A ±J spin glass on the triangular lattice, repeating every 12 sites

The infinite triangular lattice consists of the integer points (x, y), with metric R² = x² + xy + y². Spins σ = ±1 have H = −Σ J σσ′, with bonds on the pairs at R² = 1. The couplings have periods (4,0) and (0,3). Counting x from 0 along each row, the rows y = 0 to 2 of a cell are abcd, efgh, ijkl. Two letters name a bond, which may cross into the next cell. Unless listed, J = 1.

Sample 1: J = −1 on ab, ah, aj, bc, bj, cf, cl, ei, el, fg, fi, gh, hk, kl.
Sample 2: J = −1 on ab, ad, ah, bc, bf, bj, cd, eh, ei.
Sample 3: J = −1 on bc, be, eh, hk, ij.
Sample 4: J = −1 on aj, cl, eh, el.

Bound each sample's ground-state energy per cell, E₀, over all configurations of the infinite lattice.

Per cell, E = −S + 2W, where S is the sum of the strengths |J|, and W is that sum over the broken (positive) terms. A loop with a negative product of J is frustrated: it must break a bond. If such loops are weighted so that those through each term add to at most its strength, their total weight is at most W. Those tried here repeat no letter, and loops must close in the infinite lattice.

Sample 1 has S = 36. Its shortest candidates have 3 terms (abe, abj, adh, aeh, aij, bck, bjk, cdl, dgh, ehl, fgj, fij), and the best weights give W ≥ 7. Breaking aj, be, bk, cd, dh, eh, fj in every cell would pay for these, but gives abfe no break. Allowing up to 4, 5 terms (28, 70 candidates) gives 15/2, 8.
The certificate puts weight 1 on aij, abe, adh, bjk, ehl, fgj, cdil, cgdlk. So E₀ ≥ −36 + 2·8 = −20.
Setting σ = +1 only on b, e, f, h breaks ae, aj, bk, cl, dh, fj, hl, kl, so W = 8 and E₀ = −20. The shortest loops proved 88% of W. A ground state can break terms with spare strength only at zero density, and here these are bc, bf, cf, ef, ei, fi, gh, gk, hk.

Sample 2 has S = 36. Its shortest candidates have 3 terms (abe, adi, bck, bef, bjk, cdg, cdl, efi, ehl, eil), and the best weights give W ≥ 6. Breaking ab, ad, bk, cd, ef, el in every cell would pay for these, but gives aebj no break. Allowing up to 4, 5 terms (28, 62 candidates) gives 13/2, 7.
The certificate puts weight 1 on abe, bck, cdg, efi, ehl, ahdi, adlij. So E₀ ≥ −36 + 2·7 = −22.
Setting σ = +1 only on b breaks ad, ah, be, bk, cd, eh, ei, so W = 7 and E₀ = −22. The shortest loops proved 86% of W. Strength is spare on bf, bj, cf, cl, fg, fj, gh, gj, gk, hk, jk, kl.

Sample 3 has S = 36. Its shortest candidates have 3 terms (abe, aeh, aij, bcf, bck, bef, ehl, fij, ghk, hkl), and the best weights give W ≥ 5.
The certificate puts weight 1 on aij, abe, bcf, ehl, ghk. So E₀ ≥ −36 + 2·5 = −26.
Setting σ = +1 on the whole cell breaks bc, be, eh, hk, ij, so W = 5 and E₀ = −26. Strength is spare on ad, ah, bj, bk, cd, cg, ck, cl, dg, dh, di, dl, ef, ei, fg, fi, fj, gj, il, jk, kl.

Sample 4 has S = 36. Its shortest candidates have 3 terms (abj, aeh, aij, cdl, ckl, eil), and the best weights give W ≥ 4.
The certificate puts weight 1 on aeh, aij, cdl, eil. So E₀ ≥ −36 + 2·4 = −28.
Setting σ = +1 on the whole cell breaks aj, cl, eh, el, so W = 4 and E₀ = −28. Strength is spare on ab, ad, bc, be, bf, bj, bk, cf, cg, ck, dg, dh, di, ef, fg, fi, fj, gh, gj, gk, hk, hl, jk, kl.

All this took 0.3 s, with the cell's loops already listed.